Bounding an observable with 2-RDM conditions: one C≡N bond of cyanogen with its C3–N4 bond stretched to 1.55 Å

Cyanogen (C₂N₂, SMILES N#CC#N, with its heavy atoms numbered from the left), with its C3–N4 bond stretched from 1.15 to 1.55 Å. It lies along z. We keep 6 electrons in 6 localized RHF/6-31G* orbitals, and freeze the other 20. Filled in the mean field: 1 = σ(C3–N4), 2 = πx(C3–N4), 3 = πy(C3–N4). Empty: 4 = πx*(C3–N4), 5 = πy*(C3–N4), 6 = σ*(C3–N4).

H = Σ h_pq E_pq + ½ Σ (pq|rs)(E_pq E_rs − δ_qr E_ps), where E_pq = a_p†a_q + b_p†b_q, and a and b annihilate up and down electrons. Our bounds are for this finite model, defined by these rounded integrals, with h_pq = h_qp, (pq|rs) = (qp|rs) = (rs|pq) and all others zero. All energies are in millihartree.
h11 = −3429, h22 = −2671, h33 = −2671, h44 = −2508, h55 = −2508, h66 = −2691, h16 = 122, h24 = 136, h35 = 136
(11|11) = 686, (11|22) = 494, (11|33) = 494, (11|44) = 503, (11|55) = 503, (11|66) = 646, (22|22) = 459, (22|33) = 424, (22|44) = 467, (22|55) = 434, (22|66) = 505, (33|33) = 459, (33|44) = 434, (33|55) = 467, (33|66) = 505, (44|44) = 504, (44|55) = 464, (44|66) = 520, (55|55) = 504, (55|66) = 520, (66|66) = 676
(12|12) = 51, (13|13) = 51, (14|14) = 29, (15|15) = 29, (16|16) = 170, (23|23) = 17, (24|24) = 162, (25|25) = 14, (26|26) = 28, (34|34) = 14, (35|35) = 162, (36|36) = 28, (45|45) = 20, (46|46) = 39, (56|56) = 39
(11|16) = 3, (11|24) = −3, (11|35) = −3, (22|16) = −30, (22|24) = −44, (22|35) = −38, (33|16) = −30, (33|24) = −38, (33|35) = −44, (44|16) = 3, (44|24) = −4, (44|35) = −5, (55|16) = 3, (55|24) = −5, (55|35) = −4, (66|16) = −60, (66|24) = −56, (66|35) = −56
(12|14) = 15, (12|26) = 2, (12|46) = 41, (13|15) = 15, (13|36) = 2, (13|56) = 41, (14|26) = 27, (14|46) = 12, (15|36) = 27, (15|56) = 12, (16|24) = 131, (16|35) = 131, (23|25) = −3, (23|34) = −3, (23|45) = 17, (24|35) = 133, (25|34) = 14, (25|45) = 1, (26|46) = 1, (34|45) = 1, (36|56) = 1

We want two-sided bounds on A = n4, the number of electrons in πx*(C3–N4), in the lowest singlet. Which conditions matter for it? The variational 2-RDM (two-electron reduced density matrix) lower bound, or bootstrap, is a semidefinite program. Its unknowns are the one- and two-body moments (expectation values), and it minimizes ⟨H⟩ under conditions that the true state meets. The moments that it finds, the minimizer, need not be those of any state. They can be taken real, and averaged over spin rotations and the changes of orbitals' signs that leave H unchanged. We start with the sum rules ⟨N⟩ = 6, ⟨E_pq N⟩ = 6⟨E_pq⟩ and ⟨S²⟩ = 0, and with ⟨O†O⟩ ≥ 0 for every O that removes two electrons (the P condition), adds two (Q) or moves one (G). To bound A, we minimize ⟨A⟩ or ⟨−A⟩ instead, with the ceiling ⟨H⟩ ≤ −10706.07, which is just above the energy of CI with a fixed number of electrons in each group of orbitals (2 in {1,6}, 2 in {2,4}, 2 in {3,5}). We build several such CI states with the help of the exact eigenvector, and pick one with a small error. At each step we try further conditions, going on to larger ones, up to a limit, if none gains much. We shortlist them by their results, and from that list keep the cheapest that narrows the range at least half as much as the best. Tables also give the gain in the energy bound.

For orbital 1, say, α1 = a1†a1, β1 = b1†b1, α1′ = 1 − α1, n1 = E11, m1 = 2 − n1, S1 is its spin, and z1, s1 and d1 project on zero, single and double occupation. A configuration lists the number of electrons in each orbital. We compare with a trial state, here the lowest singlet eigenvector, at −10708.311. Its main configurations, with their weights rounded down, are 222000 84.2%, 202200 3.6%, 220020 3.6%, 211110 3.3%, 112101 1.3%, 121011 1.3%. Numbers are computed in floating point unless they are called proved. Proved bounds are rounded outwards. Unproved energies and gains can be off by 1 in their last digit, as we round them so that they add up. Working uses the printed numbers, an expectation value given without working uses the unrounded moments, and a 0 may be a small number rounded.

The trial state has ⟨A⟩ = 0.1424. Adding λA to H, made Hermitian, would change its energy by λ⟨A⟩ − ½χλ² to second order, with χ = 0.678 per hartree. So actual states with a small extra energy g can shift ⟨A⟩ by about √(2χg). P, Q and G bound the energy by −10719.267, which is g = 13.197 below the ceiling, and that suggests a range of ±0.1338. Diagonalizing H + λA for all λ shows that actual singlet states within that g shift it by −0.0972 and +0.1730 at most.

Step 1. The range is 0.0548 to 0.3362, a width of 0.2814. We always look at the end that is further from the trial state's value. Here that is the upper end, the minimizer of ⟨−A⟩. We show a few of the moments, rounded, in units of 10⁻⁴. We mostly pick ones that differ a lot from the trial state's, or that A or a test below depends on.
moment | meaning | trial state | minimizer
d5 | πy*(C3–N4) doubly occupied | 458 | 504
m2 | holes in πx(C3–N4) | 1429 | 3241
n4 | electrons in πx*(C3–N4) | 1424 | 3362
z2 | πx(C3–N4) empty | 461 | 1374
m2n4 | holes in πx(C3–N4) times electrons in πx*(C3–N4) | 2311 | 6036
m3n5 | holes in πy(C3–N4) times electrons in πy*(C3–N4) | 2311 | 2742
E42² | a pair from πx(C3–N4) to πx*(C3–N4) | −3950 | −6615
Against the trial state, the minimizer changes the terms of H that move no electrons by +59.73. Among the others, it saves most on moving a pair from πx(C3–N4) to πx*(C3–N4) (−43.17), then two electrons from πx(C3–N4) and πy(C3–N4) to πx*(C3–N4) and πy*(C3–N4) (−17.99), then two electrons from σ(C3–N4) and πy(C3–N4) to πy*(C3–N4) and σ*(C3–N4) (−13.77).

To find the numbered tests, we scan thousands of simple inequalities at the minimizer, and pick a few that it breaks, favouring short ones with a large estimated gain. For contrast, we sometimes add one that it meets.

(1) X = m3 − n5, or 2 less the electrons in πy(C3–N4) and πy*(C3–N4), takes integer values, so X² ≥ X.
⟨X⟩ = ⟨m3 − n5⟩ = 1791 − 1654 = 137
⟨X²⟩ = ⟨m3 + n5 + 2 z3 + 2 d5 − 2 m3n5⟩ = 1791 + 1654 + 2(518) + 2(504) − 2(2742) = 5
⟨½X(X − 1)⟩ = ½(5) − ½(137) = −66, which is impossible. The trial state gives 32.

(2) An odd number of electrons in πy(C3–N4) leaves a net spin. With Y = m3 − 1 and T = 2 S1 + 2 S2 + S3, Y + 2Tz is odd, so its square is at least 1, and averaging over rotations gives 3Y² + 4T² ≥ 3.
⟨Y²⟩ = ⟨1 − m3 + 2 z3⟩ = 10000 − 1791 + 2(518) = 9245
⟨T²⟩ = ⟨3 s1 + 3 s2 + ¾ s3 + 8 S1·S2 + 4 S1·S3 + 4 S2·S3⟩ = 3(300) + 3(493) + ¾(756) + 8(−87) + 4(−126) + 4(−327) = 438
⟨3Y² + 4T² − 3⟩ = 3(9245) + 4(438) − 30000 = −513, which is impossible. The trial state gives 2217.

Erdahl's T1 condition is ⟨O†O + OO†⟩ ≥ 0 for any sum O of products of three annihilators. The three-body terms cancel.
(3) This tests the amplitude for moving two electrons from πx(C3–N4) and πx*(C3–N4) to πy(C3–N4) and πy*(C3–N4) with the T1 operators u = a3b3a5, v = a1a3b6 and w = a2a3b4, writing (u,v) for ⟨u†v + vu†⟩.
(u,u) = ⟨α3β3α5 + α3′β3′α5′⟩ = ⟨½ n5 + z3 − ½ m3n5⟩ = ½(1654) + 518 − ½(2742) = −26, which is already impossible
(v,v) = ⟨α1α3β6 + α1′α3′β6′⟩ = ⟨½ n6 + ¼ m1m3 − ¼ m1n6 − ¼ m3n6 + ⅓ S1·S3 − ⅓ S1·S6 − ⅓ S3·S6⟩ = ½(609) + ¼(302) − ¼(915) − ¼(369) + ⅓(−126) − ⅓(−122) − ⅓(64) ≈ 36
(w,w) = ⟨α2α3β4 + α2′α3′β4′⟩ = ⟨½ n4 + ¼ m2m3 − ¼ m2n4 − ¼ m3n4 + ⅓ S2·S3 − ⅓ S2·S4 − ⅓ S3·S4⟩ = ½(3362) + ¼(1012) − ¼(6036) − ¼(1030) + ⅓(−327) − ⅓(−134) − ⅓(48) ≈ 87
(u,v) = ⟨a1†b6†b3a5⟩ = ⟨⅙ E13E65 + ⅓ E63E15⟩ = ⅙(−255) + ⅓(13) ≈ −38
(u,w) = ⟨a5†b3†b4a2⟩ = ⟨⅙ E32E54 + ⅓ E52E34⟩ = ⅙(−171) + ⅓(−238) ≈ −108
(v,w) = ⟨a1†b6†b4a2⟩ = ⟨⅓ E12E64 + ⅙ E62E14⟩ = ⅓(−150) + ⅙(38) ≈ −44
For O = 3u + 2v + 2w, (O,O) = 9(−26) + 4(36) + 4(87) + 12(−38) + 12(−108) + 8(−44) = −1846, which is impossible. The trial state gives 351.

Braces limit O to some orbitals. Three sets in braces give the orbitals for each of O's three factors. We can ask that a few orbitals have a positive reduced density matrix, with only the electron numbers and spins that the other orbitals can complete. Its higher moments are new unknowns, shared with any other condition on those orbitals. The Brillouin conditions are ⟨[H, E_pq]⟩ = 0, which holds in any eigenstate.
A condition's cost is its number of Lagrange multipliers: one for an equation or inequality, and r(r + 1)/2 for each spin block with r rows, which makes 2034 for P, Q and G.
To search for good orbitals for a type of condition, we estimate the gains of many choices for the end that we look at, solve with up to three of the most promising, and list the best for that end. Other candidates may just take the orbitals of a numbered test. In all we solve with 39 conditions, and list 11. From a long list like this one we also drop some at random, but never the best of all for that end.
condition | cost | energy gain | least ⟨A⟩ | greatest ⟨A⟩ | width
(3) alone | 1 | 0.175 | 0.0548 | 0.3268 | 0.2720
(3) with any coefficients | 6 | 0.205 | 0.0548 | 0.3253 | 0.2705
Brillouin conditions | 15 | 0.000 | 0.0548 | 0.3360 | 0.2812
density matrix of {3,5} | 15 | 0.005 | 0.0549 | 0.3349 | 0.2800
(1) for every choice of orbitals | 15 | 0.006 | 0.0549 | 0.3349 | 0.2800
(2) for every choice of orbitals | 60 | 0.000 | 0.0548 | 0.3357 | 0.2809
density matrix of {1,2,3} | 105 | 0.000 | 0.0548 | 0.3357 | 0.2809
T1 on {2,3,4,5} | 220 | 0.202 | 0.0560 | 0.3233 | 0.2673
T1 on {1,4,5}{1,4,5}{2,3,4,5,6} | 685 | 2.820 | 0.0592 | 0.3039 | 0.2447
density matrix of {1,2,4,6} | 860 | 1.295 | 0.0584 | 0.3154 | 0.2570
T1 on {1,2,3,4,6} | 875 | 1.523 | 0.0574 | 0.3125 | 0.2551
The Brillouin conditions close 0% of the energy gap, and under 1% of the range. We keep T1 on {1,4,5}{1,4,5}{2,3,4,5,6}.

Step 2. We look at the upper end, the minimizer of ⟨−A⟩.
moment | meaning | trial state | minimizer
m2 | holes in πx(C3–N4) | 1429 | 2893
n4 | electrons in πx*(C3–N4) | 1424 | 3039
m1n6 | holes in σ(C3–N4) times electrons in σ*(C3–N4) | 664 | 856
S2·S6 | spin correlation of πx(C3–N4) and σ*(C3–N4) | 35 | 88
E42² | a pair from πx(C3–N4) to πx*(C3–N4) | −3950 | −6162

(4) This tests the amplitude for moving two electrons from σ(C3–N4) and πx*(C3–N4) to πx(C3–N4) and σ*(C3–N4) with the T1 operators u = a1b2a6, v = a1b1a4 and w = a4a6b6.
(u,u) = ⟨α1β2α6 + α1′β2′α6′⟩ = ⟨½ n6 + ¼ m1m2 − ¼ m1n6 − ¼ m2n6 − ⅓ S1·S2 + ⅓ S1·S6 − ⅓ S2·S6⟩ = 16
(v,v) = ⟨α1β1α4 + α1′β1′α4′⟩ = ⟨½ n4 + z1 − ½ m1n4⟩ = 1503
(w,w) = ⟨α4α6β6 + α4′α6′β6′⟩ = ⟨1 − ½ n4 − n6 + d6 + ½ n4n6⟩ = 8235
(u,v) = ⟨a6†b2†b1a4⟩ = ⟨⅓ E21E64 + ⅙ E61E24⟩ = −258
(u,w) = ⟨−a4†b6†b2a1⟩ = ⟨−⅓ E41E62 − ⅙ E61E42⟩ = 521
(v,w) = ⟨a6†b6†b1a1⟩ = ⟨½ E61²⟩ = −1069
For O = 20u + 3v − w, (O,O) = 400(16) + 9(1503) + 8235 + 120(−258) − 40(521) − 6(−1069) = −17224, which is impossible. The trial state gives 9616.

(5) Let T = S1 + S2 + S3, the spin of σ(C3–N4), πx(C3–N4) and πy(C3–N4), and X = s3 − s1 − s2. If just 3 is singly occupied, X = 1 and a spin is left over, so T² ≥ ¾. Otherwise X ≤ 0. So T² ≥ ¾X.
⟨T² − ¾X⟩ = ⟨(3/2) s1 + (3/2) s2 + 2 S1·S2 + 2 S1·S3 + 2 S2·S3⟩ = (3/2)(282) + (3/2)(551) + 2(−93) + 2(−123) + 2(−312) = 193.5, so it holds. The trial state gives 463.

(6) The spin of πx(C3–N4) can couple to σ*(C3–N4) only while that holds one electron, and S2·S6 is −¾ in a singlet and ¼ in a triplet. So S2·S6 ≤ ¼ s6.
⟨¼ s6 − S2·S6⟩ = ¼(286) − 88 = −16.5, which is impossible. The trial state gives 46.

T2 is like T1, but for products of a creator followed by two annihilators. Doublet or quartet limits O to that spin.
We solve with 40 conditions, and list 10.
condition | cost | energy gain | least ⟨A⟩ | greatest ⟨A⟩ | width
(6) alone | 1 | 0.000 | 0.0592 | 0.3036 | 0.2444
(4) with any coefficients | 6 | 0.000 | 0.0592 | 0.3001 | 0.2409
Brillouin conditions | 15 | 0.004 | 0.0593 | 0.3037 | 0.2444
(6) for every choice of orbitals | 30 | 0.000 | 0.0592 | 0.3036 | 0.2444
T1 on {1,2,4,6} | 220 | 0.070 | 0.0593 | 0.2958 | 0.2365
quartet T2 on {1,2,3,4}†{1,3,5,6}{2,3,5,6} | 820 | 0.612 | 0.0594 | 0.2907 | 0.2313
density matrices of {1,2,3,6} and {1,4,5,6} | 1720 | 0.368 | 0.0597 | 0.2914 | 0.2317
quartet T2 on {1,2,3,6}†{1,3,4,5,6}{2,3,4,5,6} | 1830 | 1.438 | 0.0620 | 0.2864 | 0.2244
all of T1 | 2695 | 0.795 | 0.0626 | 0.2842 | 0.2216
quartet T2 | 4095 | 1.586 | 0.0645 | 0.2812 | 0.2167
We keep quartet T2 on {1,2,3,6}†{1,3,4,5,6}{2,3,4,5,6}.

Step 3. We look at the upper end, the minimizer of ⟨−A⟩.
moment | meaning | trial state | minimizer
m2 | holes in πx(C3–N4) | 1429 | 2813
n4 | electrons in πx*(C3–N4) | 1424 | 2864
m2n4 | holes in πx(C3–N4) times electrons in πx*(C3–N4) | 2311 | 4970
E42² | a pair from πx(C3–N4) to πx*(C3–N4) | −3950 | −5967
E52E43 | electrons from πx(C3–N4) to πy*(C3–N4) and from πy(C3–N4) to πx*(C3–N4) | −466 | −986

We solve with 29 conditions, and list 10.
condition | cost | energy gain | least ⟨A⟩ | greatest ⟨A⟩ | width
Brillouin conditions | 15 | 0.001 | 0.0621 | 0.2860 | 0.2239
T1 on {2,3}{2,3}{2,4,5} | 58 | 0.000 | 0.0620 | 0.2862 | 0.2242
T2 on {1,6}†{2,4}{1,2,4,6} | 355 | 0.000 | 0.0620 | 0.2858 | 0.2238
T2 on {1,6}†{2,3,4,5}{2,3,4,5} | 606 | 0.035 | 0.0620 | 0.2853 | 0.2233
density matrix of {1,2,4,6} | 860 | 0.554 | 0.0637 | 0.2766 | 0.2129
T1 on {1,2,4,5,6} | 875 | 0.123 | 0.0623 | 0.2820 | 0.2197
density matrices of {1,2,4,6} and {1,3,5,6} | 1720 | 1.368 | 0.0666 | 0.2658 | 0.1992
T2 on {1,2,4,6}†{1,2,6}{1,2,4,6} | 2130 | 0.086 | 0.0624 | 0.2827 | 0.2203
all of T1 | 2695 | 0.582 | 0.0646 | 0.2736 | 0.2090
T2 on {1,4,5,6}†{1,2,3,4,5}{2,3,4,5,6} | 11146 | 0.771 | 0.0654 | 0.2765 | 0.2111
We keep the density matrices of {1,2,4,6} and {1,3,5,6}.

In one more step we solve with 31 conditions, but the one that we would keep narrows the range by only 2%. We stop without it.

T2′ extends T2 by letting each of its two squares add its own single annihilators, on any of the same orbitals, to O.
For comparison, we add whole conditions to P, Q and G in place of ours.
condition | cost | energy gap | width | width with the Brillouin conditions too
all of T1 | 2695 | 7.341 | 0.2216 | 0.2213
all of T2′ | 30201 | 2.352 | 0.1575 | 0.1573

For the conditions that we kept, the Lagrange multipliers write A and −A as constants plus terms with nonnegative expectation values (sum-of-squares certificates, too long to print). Rounding them and the trial state, checking in exact arithmetic and rounding the result outwards proves 0.0665 ≤ ⟨A⟩ ≤ 0.2659.